Effective mass along ∇x from the ground state's density, in a hexagonal lattice with space group P3̄1c

In the infinite continuum, H = −∇² + (∇²√ρ)/√ρ has ground state √ρ, where

ρ = 1 + 0.15 C₁ + 0.15 C₂
C₁ = [sin x − sin y − sin(x − y)] sin z
C₂ = cos(2x − y + 2z) + cos(x − 2y − 2z) + cos(x + y − 2z)

The coordinates are the phases of the reciprocal basis vectors, in which ∇² = ∂x² + ∂x∂y + ∂y² + 0.5∂z². For small k along ∇x the lowest band is φ|k|². Bound φ = m/m*, which is also a mean-field condensate's superfluid fraction at this density.

Bounds and percentage ranges are rounded outwards (lower limits down, upper ones up). Percentages come from the printed numbers.

For periodic u, the state √ρ exp(iκ(x + u)) has energy κ²J, where J = ⟨ρ|∇(x + u)|²⟩ is a mean over the cell. The best u is exact to order κ², so φ = min J. Subdividing the cell proves 0.16 ≤ ρ ≤ 1.5, so φ ≥ 0.16. By Cauchy–Schwarz, any conserved current also gives a lower bound. A uniform one gives φ ≥ 1/⟨1/ρ⟩ ≥ 0.93. At fixed x, ρ averages to 1, so no u(x) improves on φ ≤ 1.

Any u has a residual r = ∇·ρ∇(x + u), and correcting it would lower J by exactly ⟨r (−∇·ρ∇)⁻¹ r⟩. Replacing ρ there by its extremes puts the minimum between J − R/0.16 and J − R/1.5, where R = ⟨r (−∇²)⁻¹ r⟩. These 35 waves are needed, with −∇²f = tf:

wave | t | mean square
f₁ = cos x sin z | 1.5 | 1/4
f₂ = sin(y − z) − sin(x − y + z) | 1.5 | 1
f₃ = sin(y + z) − sin(x − y − z) | 1.5 | 1
f₄ = sin(2x − y + 2z) + sin(x + y − 2z) | 5 | 1
f₅ = sin x | 1 | 1/2
f₆ = sin y + sin(x − y) | 1 | 1
f₇ = sin(2x − y) + sin(x + y) | 3 | 1
f₈ = sin x cos 2z | 3 | 1/4
f₉ = sin(y − 2z) + sin(x − y + 2z) | 3 | 1
f₁₀ = sin(y + 2z) + sin(x − y − 2z) | 3 | 1
f₁₁ = sin 2x | 4 | 1/2
f₁₂ = sin 2y + sin(2x − 2y) | 4 | 1
f₁₃ = cos 2x sin z | 4.5 | 1/4
f₁₄ = sin(2y − z) − sin(2x − 2y + z) | 4.5 | 1
f₁₅ = sin(2y + z) − sin(2x − 2y − z) | 4.5 | 1
f₁₆ = sin(2x − y − 2z) + sin(x + y + 2z) | 5 | 1
f₁₇ = cos x sin 3z | 5.5 | 1/4
f₁₈ = sin(y − 3z) − sin(x − y + 3z) | 5.5 | 1
f₁₉ = sin(y + 3z) − sin(x − y − 3z) | 5.5 | 1
f₂₀ = sin 2x cos 2z | 6 | 1/4
f₂₁ = sin(2y − 2z) + sin(2x − 2y + 2z) | 6 | 1
f₂₂ = sin(2y + 2z) + sin(2x − 2y − 2z) | 6 | 1
f₂₃ = sin(3x − y + z) − sin(2x + y − z) | 7.5 | 1
f₂₄ = sin(3x − 2y + z) − sin(x + 2y − z) | 7.5 | 1
f₂₅ = sin(2x − 3y − z) + sin(x − 3y − z) | 7.5 | 1
f₂₆ = cos 2x sin 3z | 8.5 | 1/4
f₂₇ = sin(2y − 3z) − sin(2x − 2y + 3z) | 8.5 | 1
f₂₈ = sin(2y + 3z) − sin(2x − 2y − 3z) | 8.5 | 1
f₂₉ = sin 3x | 9 | 1/2
f₃₀ = sin 3y + sin(3x − 3y) | 9 | 1
f₃₁ = sin(2x − y − 4z) + sin(x + y + 4z) | 11 | 1
f₃₂ = sin(3x − y + 3z) − sin(2x + y − 3z) | 11.5 | 1
f₃₃ = sin(3x − 2y + 3z) − sin(x + 2y − 3z) | 11.5 | 1
f₃₄ = sin(2x − 3y − 3z) + sin(x − 3y − 3z) | 11.5 | 1
f₃₅ = sin(4x − 2y + 4z) + sin(2x + 2y − 4z) | 20 | 1

∇x·∇C₁ = f₁ + 0.25 f₂ − 0.25 f₃ and ∇x·∇C₂ = −1.5 f₄. So u = 0 has r = 0.15 f₁ + 0.0375 f₂ − 0.0375 f₃ − 0.225 f₄ and R = 0.15²×(1/4)/1.5 + 0.0375²×1/1.5 + 0.0375²×1/1.5 + 0.225²×1/5 ≈ 0.01575, giving 0.901 ≤ φ ≤ 0.990, which gains nothing from below. Next vary u in f₁, f₂, f₃ and f₄.

−∇·(C₁∇f₁) = (5/16) f₄ + (1/8) f₆ − (3/8) f₇ − (3/16) f₉ − (3/16) f₁₀ + (1/2) f₁₁ + (5/16) f₁₆ − (3/4) f₂₀
−∇·(C₂∇f₁) = −(1/4) f₂ − (1/8) f₁₅ − (1/4) f₁₈ − (1/2) f₂₃ + (5/8) f₂₈ + f₃₂
−∇·(C₁∇f₂) = (5/8) f₄ + (1/4) f₅ − (1/8) f₆ − (3/8) f₇ − (3/4) f₈ + (3/8) f₉ + (1/2) f₁₂ − (3/4) f₂₁
−∇·(C₂∇f₂) = −f₁ + (1/2) f₁₃ − (1/2) f₁₉ − f₂₅ + (5/4) f₂₇ − 2 f₃₃
−∇·(C₁∇f₃) = −(1/4) f₅ + (1/8) f₆ + (3/8) f₇ + (3/4) f₈ − (3/8) f₁₀ − (1/2) f₁₂ − (5/8) f₁₆ + (3/4) f₂₂
−∇·(C₂∇f₃) = (1/2) f₃ + (1/4) f₁₄ + f₁₇ − f₂₄ + (5/2) f₂₆ − 2 f₃₄
−∇·(C₁∇f₄) = (5/4) f₁ + (5/8) f₂ − 2 f₁₃ − f₁₄ − (9/4) f₁₇ − (9/8) f₁₈ + (11/8) f₂₃ − (11/8) f₂₄ + 3 f₂₆ + (3/2) f₂₇ − (15/8) f₃₂ + (15/8) f₃₃
−∇·(C₂∇f₄) = (9/2) f₂₉ + (9/4) f₃₀ + (11/4) f₃₁ + 5 f₃₅

With coefficients c₁, c₂, c₃ and c₄, J = 1 − 0.075 c₁ − 0.075 c₂ + 0.075 c₃ + 0.45 c₄ + 0.375 c₁² − 0.075 c₁c₂ + 0.09375 c₁c₄ + 1.5 c₂² + 0.1875 c₂c₄ + 1.575 c₃² + 5 c₄². Near its minimum, u = 0.11 f₁ + 0.03 f₂ − 0.02 f₃ − 0.05 f₄ has J ≈ 0.98347 and
r = −0.001125 f₁ + 0.0013125 f₂ − 0.006 f₃ + 0.01703125 f₄ − 0.001875 f₅ − 0.001125 f₆ + 0.009 f₇ + 0.005625 f₈ + 0.00140625 f₉ + 0.00196875 f₁₀ − 0.00825 f₁₁ − 0.00375 f₁₂ − 0.01725 f₁₃ − 0.00675 f₁₄ + 0.0020625 f₁₅ − 0.00703125 f₁₆ − 0.013875 f₁₇ − 0.0043125 f₁₈ + 0.00225 f₁₉ + 0.012375 f₂₀ + 0.003375 f₂₁ + 0.00225 f₂₂ + 0.0185625 f₂₃ − 0.0133125 f₂₄ + 0.0045 f₂₅ + 0.03 f₂₆ + 0.005625 f₂₇ − 0.0103125 f₂₈ + 0.03375 f₂₉ + 0.016875 f₃₀ + 0.020625 f₃₁ − 0.0305625 f₃₂ + 0.0230625 f₃₃ − 0.006 f₃₄ + 0.0375 f₃₅.
Then R ≈ 0.000639 (its largest parts being 13% from f₃₂, 11% from f₃₅ and 9.9% from f₂₉), so 0.9794 ≤ φ ≤ 0.9831. The best u has the symmetry of ∇x·∇ρ, and all such waves up to a cutoff give:

symmetrized waves in u | J ≤ | φ ≥ | φ ≤ | width/(1 − φ) | time
22 with t ≤ 5 | 0.9833 | 0.9804 | 0.9830 | 15% | 1 ms
55 with t ≤ 9 | 0.9831 | 0.9814 | 0.9829 | 8.7% | 5 ms
123 with t ≤ 16.5 | 0.98284 | 0.98228 | 0.98278 | 2.9% | 2 ms
277 with t ≤ 29 | 0.982734 | 0.982703 | 0.982731 | 0.16% | 12 ms

So 1.017572 ≤ m*/m ≤ 1.017602. Second order in ρ − 1 gives 1 − 0.01575, which is provably too high, by 8.7% to 9.0% of 1 − φ. Along ∇z, φ lies in [0.9787, 0.9788], so that direction is heavier.

Changing the modulation gives:

ρ | second order | certified φ
1 + 0.075 C₁ + 0.075 C₂ | 0.9961 | [0.9959, 0.9960]
1 − 0.075 C₁ − 0.075 C₂ | 0.9961 | [0.9961, 0.9962]
1 + 0.15 C₂ | 0.9899 | [0.9897, 0.9898]
1 + 0.15 C₁ | 0.9944 | [0.9943, 0.9944]